Zero-point isotope shift between ⁹Be¹⁰⁷Ag and ⁹Be¹⁰⁹Ag

The ²Σ⁺ state of ⁹Be¹⁰⁷Ag, not rotating and with electron spin ignored, is modelled in cm⁻¹ on the whole line by

H = −3.975322 d²/dx² + V, V = 10950y² + 600y³ − 100y⁴ − 600y⁵, y = 1 − e⁻ˣ < 1.

Here x = 1.4(r − 2.216) for a bond length r in Å, and the reduced mass 8.311516 u gives the kinetic coefficient K = 3.975322. V was fitted to B3LYP/def2-TZVPP energies from 1.89 to 2.84 Å (rms error 2 cm⁻¹ about its unrounded minimum) and made to keep a single well outside that range; the rounded numbers define H.

For ⁹Be¹⁰⁹Ag (reduced mass 8.323398 u) V is the same and K = 3.969647. With E(K) the lowest eigenvalue, bound Δ = E(3.975322) − E(3.969647), and the rms spread of r in ⁹Be¹⁰⁷Ag. All claims are about this model, not about experiment.

Bounds, including derived ones and any figure marked "at least", are rounded outwards (lower ones down, upper ones up). Percentages of Δ come from the printed bounds, and ⟨V⟩ is the printed upper bound less the kinetic energy.

Sturm's theorem gives V ≥ 10702(y + 0.0006)² − 0.17, a Morse curve, so at each K used below

E(K) ≥ 1.0006√(10702K) − K/4 − 0.17.

This is 205.22 for ⁹Be¹⁰⁷Ag and 205.07 for ⁹Be¹⁰⁹Ag. The state exp(−px − be⁻ˣ) has kinetic energy Kp/2. For ⁹Be¹⁰⁷Ag, p = 52.04 and b = 52.5 give 103.43788 and ⟨V⟩ ≈ 104.23015, so E ≤ 207.66803, with energy variance 1.706. For ⁹Be¹⁰⁹Ag, p = 52.04 and b = 52.5 give 103.29021 and ⟨V⟩ ≈ 104.23016, so E ≤ 207.52037, with energy variance 1.590. From V ≥ 10700(y + 0.001)² − 1, the next levels are at least 609.4 and 608.9. Temple's inequality subtracts 1.706/401.73 and 1.590/401.38, leaving the lower bounds 207.66377 and 207.51640.

Subtracting gives −2.4 ≤ Δ ≤ 2.6 with the Morse bound, which does not even fix the sign. But H is linear in K, so E(K) is concave, and the slope Δ/0.005675 lies between those of chords reaching a distance h further out on either side, to fictitious masses. Errors in E are then multiplied by 0.005675/h, while curvature costs more as h grows. With h = 2, the Morse formula gives E(5.975322) ≥ 251.36 and E(1.969647) ≥ 144.61, so

(251.36 − 207.66803)/2 ≤ Δ/0.005675 ≤ (207.52037 − 144.61)/2, or 0.123 ≤ Δ ≤ 0.179.

The table repeats this with three grades of bound on E, each also calculated at the fictitious masses. The last multiplies the trial state by a sextic in y (4 ms per mass), which gives [207.6667171, 207.6667173] and [207.5191265, 207.5191267] for the two real ones.

Δ from | Morse | Temple | Temple, 7 functions
subtraction | [−2.4, 2.6] | [0.1434, 0.1517] | [0.1475904, 0.1475908]
h = 2 | [0.123, 0.179] | [0.132, 0.174] | [0.132, 0.174]
h = 0.6 | [0.117, 0.176] | [0.142, 0.154] | [0.142, 0.154]
h = 0.2 | [0.07, 0.22] | [0.1455, 0.1497] | [0.1457, 0.1496]
h = 0.04 | [−0.21, 0.50] | [0.1465, 0.1487] | [0.14716, 0.14803]
h = 0.008 | [−1.6, 1.9] | [0.1446, 0.1505] | [0.14746, 0.14772]

With the Morse bound, chords at h = 2 narrow the width from 3390% of Δ to 38%. With Temple's, chords at h = 0.04 narrow the width from 5.6% of Δ to 1.5%. With 7 functions, subtraction (0.00027% of Δ) beats the best chords (0.18%, at h = 0.008). The table's best ends give 0.1475904 ≤ Δ ≤ 0.1475908 cm⁻¹. The harmonic rule √10950·(√3.975322 − √3.969647) = 0.1489745 is too high by at least 0.0013; less the Morse term 0.005675/4 it is 0.1475558, too low by at least 3.4×10⁻⁵.

The slope dE/dK is ⟨−d²/dx²⟩. Chords to K = 3.975322 ± 0.004, with 11 functions, put it between 25.9911 and 26.0044, so Heisenberg's inequality gives Var x ≥ 1/(4·26.0044). In the other direction, the sum rule Σₙ(Eₙ − E₀)|x₀ₙ|² = 3.975322 gives Var x ≤ 3.975322/(E₁ − E₀). From V ≥ 10770(y + 0.003)² − 5, E₂ ≥ 1007, and Lehmann's method with 10 functions proves E₁ − E₀ ≥ 409.803. Dividing by the scale 1.4 Å⁻¹, the rms spread of r in ⁹Be¹⁰⁷Ag lies in [7.003, 7.036] pm. A grid solution has 7.020 pm, with 0.88% of the sum rule beyond n = 1 (both uncertified). The harmonic value 6.9718 pm is too low by at least 0.031 pm.

Gaps and ratios use the printed bounds unless stated. Intermediate decimals and uncertified values are each rounded from full precision, but the Morse term is subtracted from the harmonic rule as printed.